Certified bond orders and charges of an acyclic C₁₂H₁₄ dianion in the extended Hubbard model

The neutral parent is C₁₂H₁₄, with the SMILES C=CC=CC(C=CC=C)=CC=C. Its 12 carbons, numbered in that order, have one π orbital each, and the 11 bonds are 1–2–…–9, 10–11–12 and 5–10. The Hamiltonian is H = −t Σ hᵢⱼ + U Σ nᵢ↑nᵢ↓ + V Σ (nᵢ − 1)(nⱼ − 1), where hᵢⱼ = Σσ (c†ᵢσ cⱼσ + h.c.) hops along a bond. Here t = 1, U = 3 and V = 0.5 on the bonds, so energies are in units of t.

Consider the lowest state of this finite lattice model with 14 π electrons and total spin S = Sᶻ = 0, or the equal mixture if there are several. We bound its expectation values of 12 local operators X, such as h₁₂, n₁₀, n₂↑n₂↓ and S₁·S₂. A bond's order is ⟨hᵢⱼ⟩/2.

Bounds are rounded outwards (lower ones down, upper ones up, after a tiny safety margin that can shift even round values). Ratios and percentages come from the printed numbers.

The Hückel levels are ±2.093, ±1.618, ±1.514, ±1.118, ±0.618 and ±0.282, so 14 free electrons close a shell below a gap of 0.336. Atom by atom, the frontier orbitals are (0.34, −0.09, −0.31, 0.18, 0.26, 0.18, −0.31, −0.09, 0.34, −0.44, −0.13, 0.47) at 0.282 and (0.43, −0.26, −0.26, 0.43, 0, −0.43, 0.26, 0.26, −0.43, 0, 0, 0) at 0.618. A Lanczos vector of spin 0 over 627,264 determinants shows that the lowest singlet has ⟨H⟩ ≤ −3.8937, against −2.8410 for the best determinant found, a correlation energy of 1.0527. So that singlet's ⟨X⟩ lies between the least and greatest values over all moments that obey its ceiling on ⟨H⟩, make ⟨A†B⟩ a positive semidefinite matrix, and have ⟨A†Z⟩ = 0 for Z = Σnᵢ − 14 and the total Sᶻ and S⁺. They are also invariant under spin rotations and the symmetry (1↔9, 2↔8, 3↔7, 4↔6). A and B run over 1, cᵢσ, nᵢ, nᵢ↑nᵢ↓, cᵢ↑cᵢ↓ and the spins Sᵢ and the families below, together with adjoints, spin-rotated images and i ↔ j.

level | added | moments | ⟨H⟩ ≥ | room under the ceiling | room/correlation energy | seconds for all X
1 | nᵢ↓cᵢ↑ on the 12 atoms | 388 | −5.7610 | 1.8673 | 177% | 2.9
2 | c†ᵢσ cⱼσ′ and cᵢσ cⱼσ′ on the 11 bonds | 785 | −4.7056 | 0.8119 | 77% | 14
3 | Sᶻᵢcⱼ↑ + S⁻ᵢcⱼ↓ on the 11 bonds; nᵢcⱼ↑ on the 11 bonds | 1623 | −4.3110 | 0.4173 | 40% | 62
4 | stationarity conditions, ⟨[H, A†B]⟩ = 0, true of any eigenstate, for A and B of the form cᵢ↑ or nᵢ↓cᵢ↑ | 1713 | −4.2865 | 0.3928 | 37% | 86

Each end of each interval on ⟨X⟩ has its own verified certificate.

X | free electrons | level 1 | level 2 | level 3 | level 4 | symmetry-averaged trial state
h₁₂ | 1.609 | [0.04, 2.00] | [0.51, 1.87] | [0.745, 1.755] | [0.877, 1.600] | 1.408
h₂₃ | 1.089 | [−0.30, 1.87] | [0.35, 1.67] | [0.559, 1.537] | [0.680, 1.384] | 1.013
h₃₄ | 1.340 | [−0.12, 1.95] | [0.43, 1.73] | [0.648, 1.578] | [0.738, 1.451] | 1.218
h₄₅ | 1.120 | [−0.30, 1.42] | [0.30, 1.39] | [0.526, 1.320] | [0.619, 1.240] | 1.019
h₅,₁₀ | 0.892 | [−0.93, 2.00] | [−0.16, 1.79] | [0.174, 1.590] | [0.309, 1.415] | 0.949
h₁₂ − h₅,₁₀ | 0.717 | [−1.39, 2.49] | [−0.84, 1.64] | [−0.522, 1.293] | [−0.280, 1.103] | 0.459
n₂ | 1.018 | [0.52, 1.75] | [0.72, 1.57] | [0.825, 1.432] | [1.000, 1.284] | 1.086
n₁₀ | 1.381 | [0.29, 1.99] | [0.60, 1.86] | [0.800, 1.730] | [0.977, 1.513] | 1.333
n₂↑n₂↓ | 0.259 | [−0.01, 0.77] | [0.02, 0.60] | [0.063, 0.482] | [0.145, 0.376] | 0.216
n₁₀↑n₁₀↓ | 0.477 | [−0.01, 0.99] | [−0.01, 0.86] | [0.037, 0.740] | [0.106, 0.560] | 0.390
S₁·S₂ | −0.243 | [−0.73, 0.73] | [−0.62, 0.07] | [−0.545, −0.049] | [−0.478, −0.087] | −0.359
S₅·S₁₀ | −0.075 | [−0.74, 0.74] | [−0.59, 0.25] | [−0.461, 0.116] | [−0.396, 0.098] | −0.124

At these digits no level proves that bond 1–2 has a higher order than 5–10, that the interaction lowers ⟨n₂↑n₂↓⟩, that the interaction lowers ⟨S₁·S₂⟩, that atom 10 has a negative π charge or that atom 2 has a negative π charge, as in the trial state. Subtracting level 4's intervals of h₁₂ and h₅,₁₀ would give [−0.538, 1.291], 1.32 times as wide as bounding the difference itself. Stationarity narrows the intervals by 14% for S₅·S₁₀ up to 53% for n₂.

A worse trial state raises the ceiling. At level 3 the interval for h₅,₁₀ then grows like this:

ceiling raised by | room | interval | width/√room
0 | 0.4173 | [0.174, 1.590] | 2.2
0.4 | 0.8173 | [−0.220, 1.774] | 2.2
1 | 1.4173 | [−0.673, 1.924] | 2.2
6 | 6.4173 | [−2.001, 2.001] | 1.6

From the first row to the third, the width goes as the room to the power 0.50, near the ½ expected if the least energy at fixed ⟨X⟩ is quadratic in ⟨X⟩.